Bounds from concavity in the extended Hubbard model on a chain with triangles, hexagons and five sites per cell at n = 1

Spin-½ electrons move on an infinite one-dimensional lattice with sites A, B, C, D and E in each cell. Each cell's bonds, with the far end's cell offset in brackets, are of four types:
  α: A–B, D–B(1)
  β: A–C, C–D
  γ: B–E, E–B(1)
  δ: E–E(1)
Coordination numbers are 2 for A, C and D, and 4 for B and E.

  H = Σ_bonds [−t T_ij + V q_i q_j] + Σ_sites (U/2) q_i²,

with T_ij = Σ_σ (c†_iσ c_jσ + h.c.) and q_i = n_i − 1. Here t = 1, V = 2 and U = 1. There is n = 1 electron per site, and e is the ground-state energy per site. What do energy bounds at other values of U prove about w = ⟨∂H/∂U⟩ per site, in any ground state at U = 1?

Bounds on e and w are rounded outwards (lower ones down, upper ones up). Gaps come from the printed numbers.

Here w = 0.2⟨q_i² on A and D⟩ + 0.1⟨q_i² on B⟩ + 0.1⟨q_i² on C⟩ + 0.1⟨q_i² on E⟩, averaged over equivalent terms. The ground state at U = 1 is a trial state at any other U, so e(U) ≤ e(1) + (U − 1)w. A lower bound at a larger U therefore limits w from below, and one at a smaller U from above.

Lower bounds come from Anderson's argument. In a symmetry-averaged state equivalent terms have equal means, so one cell of H − μ Σ q_i has the same mean as any cluster operator h with the same total coefficient for each type of term. That mean is at least the lowest level of h over all particle numbers, or the sum of these if several clusters share h. The equivalent sites are A ~ D. The coefficients are optimized on the sites D0 E0 B1 E1 (I) and A0 B0 C0 E0 (II), and then on E0 A1 B1 C1 D1 E1 B2 E2, there with T_ij and S_i·S_j allowed on further pairs (S_i the spin at i), in 5 s a point. Sites are named by position, so B1 is site B of cell 1. Upper bounds are from matrix-product states of bond dimension up to 56. The gap between the two is given relative to the energy that the upper bound gains over uncorrelated sites, filled at random so as to minimize just the on-site terms. These have energy 0.

At U = 1, with sites numbered from 1 as listed, the coefficients on four sites, at μ = 0.61, round to
  h on I = −0.19 T_13 − 1.91(T_23 + T_34)/2 − T_24 + 0.79 q_1² − 0.68 q_3² + 0.48(q_2² + q_4²)/2 + 1.38 q_1 q_3 + 4.04(q_2 q_3 + q_3 q_4)/2 + 2 q_2 q_4 + 0.11 q_1 − 0.21 q_3 − 0.61(q_2 + q_4)/2.
  h on II = −1.81 T_12 − 2 T_13 − 0.09 T_24 + 0.21 q_1² + 1.18 q_2² + 0.5 q_3² + 0.02 q_4² + 2.62 q_1 q_2 + 4 q_1 q_3 − 0.04 q_2 q_4 − 1.33 q_1 − 0.4 q_2 − 0.61 q_3.
With 0, 1, 2, … electrons the lowest levels are about 8.72, 2.07, −3.89, −4.852, −4.848, −4.851, −3.85, 1.99, 7.30 on I; 10.83, 1.19, −7.163, −7.165, −7.159, −7.163, −7.160, −1.28, 6.15 on II. The proved minima give e ≥ [−4.8519 − 7.1652]/5 ≥ −2.404. A separate certificate, not shown, has less rounded coefficients, and its own minima over all particle numbers give −2.403.

At U = 2, the coefficients on four sites, at μ = 0.54, round to
  h on I = −0.18 T_13 − 2(T_23 + T_34)/2 − T_24 + 0.73 q_1² − 0.32 q_3² + (q_2² + q_4²)/2 + 1.39 q_1 q_3 + 4(q_2 q_3 + q_3 q_4)/2 + 2 q_2 q_4 + 0.02 q_1 − 0.33 q_3 − 0.54(q_2 + q_4)/2.
  h on II = −1.82 T_12 − 2 T_13 + 1.27 q_1² + 1.32 q_2² + q_3² + 2.61 q_1 q_2 + 4 q_1 q_3 − 1.1 q_1 − 0.21 q_2 − 0.54 q_3.
The levels are about 9.65, 2.64, −3.39, −4.416, −4.408, −4.395, −3.09, 2.35, 7.95 on I; 12.05, 1.70, −5.889, −5.889, −5.889, −5.880, −5.875, −0.12, 8.35 on II. The proved minima give e ≥ [−4.4159 − 5.8889]/5 ≥ −2.061. A separate certificate with less rounded coefficients gives −2.059.

The table's other lower bounds, including all those on 8 sites, come from separate certificates that are not shown. Unless stated otherwise, what follows uses the better lower bound in each row.
U | lower bound, 4 sites | lower bound, 8 sites | upper bound | gap
0 | −2.795 | −2.581 | – | –
0.25 | −2.680 | −2.479 | – | –
0.5 | −2.586 | −2.380 | −2.166 | 9.9%
0.75 | −2.493 | −2.282 | – | –
1 | −2.403 | −2.186 | −1.955 | 12%
1.5 | −2.227 | −1.999 | – | –
2 | −2.059 | −1.822 | −1.566 | 16%
3 | −1.753 | −1.498 | – | –
4 | −1.502 | −1.220 | – | –

The chords from U = 1 are:
  to 0: w ≤ (−1.955 + 2.581) ≤ 0.626
  to 0.25: w ≤ (−1.955 + 2.479)/0.75 ≤ 0.699
  to 0.5: w ≤ (−1.955 + 2.380)/0.5 ≤ 0.850
  to 0.75: w ≤ (−1.955 + 2.282)/0.25 ≤ 1.308
  to 1.5: w ≥ (−1.999 + 1.955)/0.5 ≥ −0.088
  to 2: w ≥ (−1.822 + 1.955) ≥ 0.133
  to 3: w ≥ (−1.498 + 1.955)/2 ≥ 0.228
  to 4: w ≥ (−1.220 + 1.955)/3 ≥ 0.245
So 0.245 ≤ w ≤ 0.626, from U = 4 and 0. The trial state has 0.413 (uncertified). With four sites the range is 0.151 to 0.840. The short chord to 1.5 is not the best, and over so small a step the gap 0.231 amounts to 0.46 in w.

At U = 0.5 the best chords go to 4 and 0: w ≥ (−1.220 + 2.166)/3.5 ≥ 0.270 and w ≤ (−2.166 + 2.581)/0.5 ≤ 0.830, against 0.428 in the trial state.
At U = 2 the best chords go to 4 and 0: w ≥ (−1.220 + 1.566)/2 ≥ 0.173 and w ≤ (−1.566 + 2.581)/2 ≤ 0.508, against 0.359 in the trial state.
These two ranges overlap, so they do not prove that w changes at all. Concavity also fills in the table: e(1.25) is at least the average of −2.186 and −1.999, so at least −2.093, and at most −1.955 + 0.25 × (0.626) ≤ −1.798.